Ground state of 15 particles with the logarithmic repulsion −ln r on a ring torus

15 identical classical particles lie on the torus (ρ − 2)² + z² = 1 (ρ is the distance from the z axis). Each of the 105 pairs adds v = −ln r, with r the straight-line distance. Enclose the lowest energy E₀ over all configurations.

Bounds are rounded outwards (lower ones down, upper ones up). Gaps come from the printed bounds, and shares of the gap are rounded so that they add up.

The tangent in r² at r = 4.39 gives v ≥ −0.97933 − 0.025945r² (rounded outwards). All points lie in a ball of squared radius 9, so Σ_pairs r² ≤ 2025, and E₀ ≥ −155.4. A regular 15-gon at ρ = 3 has the distances 1.247, 2.44, 3.527, 4.459, 5.196, 5.706, 5.967. Unrounded, they give v = −0.2211, −0.8922, −1.260, −1.495, −1.648, −1.742, −1.786, so E₀ ≤ −135.664.

The best of 600 numerical descents (point group C2), with its particles grouped by place on the meridian, and with distances and energies from the unrounded positions:
particles | ρ | z | azimuths φ (°) | nearest r | Σv within
7 | 2.89 to 2.94 | 0.33 to 0.45 | 0 75 121 169 217 265 313 | 1.38 to 1.46 | −29.083
1 | 3 | 0 | 49 | 1.379 | 0
7 | 2.89 to 2.94 | −0.45 to −0.33 | 23 97 145 193 241 289 337 | 1.38 to 1.46 | −29.083
Pairs between rows add −9.108 (1 with 2), −59.680 (1 with 3), −9.108 (2 with 3). The total, verified and rounded up, gives E₀ ≤ −136.062.

Let K(x, x′) = Σ_m K_m(s, s′) cos m(φ − φ′), s being the place on the meridian. If each K_m is a positive semidefinite form in a few functions of s, then Σ_ij K, with i = j included, is a sum of squares. Subtracting it and sharing the one-body terms among the pairs gives E₀ ≥ 105 min [v − 2K(x, x′) + W(x) + W(x′)] with W = −K(x, x)/14. With functions adapted to the trial configuration above, a semidefinite program picks K at sampled positions, and the minimum is then bounded rigorously on small cells that cover all positions. Its dual, the relaxed optimum, is a pair distribution that no configuration need have. The table gives its (uncertified) particle count and mean z in zones cut midway between the rows above, omitting zones with under 0.01 and merging neighbours whose means nearly coincide. Gaps are relative to 15a|v′(a)| = 15.0, with a = 1.45 the median nearest distance.
functions for m = 0, 1, … | relaxed optimum | lower bound | gap | seconds
4 1 1 1 | 0.3 at 0.28, 14.56 at ≈0, 0.14 at −0.34 | −141.22 | 34% | 4.4
4 3 2 1 1 | 0.03 at 0.34, 14.97 at ≈0 | −138.93 | 19% | 5.9
6 5 3 3 2 1 1 1 | 7.32 at 0.25, 7.68 at −0.24 | −136.381 | 2.1% | 5.1
8 7 7 5 4 3 3 2 1 1 | 7.54 at 0.38, 0.01 at −0.02, 7.45 at −0.38 | −136.128 | 0.44% | 11
10 9 9 9 7 6 5 4 4 3 3 2 1 1 | 7.5 at 0.39, 7.5 at −0.39 | −136.106 | 0.29% | 24

A harmonic costs nothing on a thin ring where its own sum vanishes. On the trial's first row of 7, the unrounded angles give Σ_ij cos m(φ − φ′) = 0.29, 0.4, 0.57, 0.74, 0.95, 2.1, 19.77, 26.44, 3.25, 0.96, 0.17, 0.001, 0.04 for m = 1 to 13. Of the best kernel's gap of 0.044 (with shares from unrounded values), 27% is the trial's Σ_ij K, led by m = 4 (6%), m = 5 (5%), m = 3 (5%) and m = 6 (4%). Passing from sampled positions to whole cells loses 17%, and the rest is pairs above the minimum.

In all, −136.106 ≤ E₀ ≤ −136.062, a gap of 0.29% against the tangent's 129%.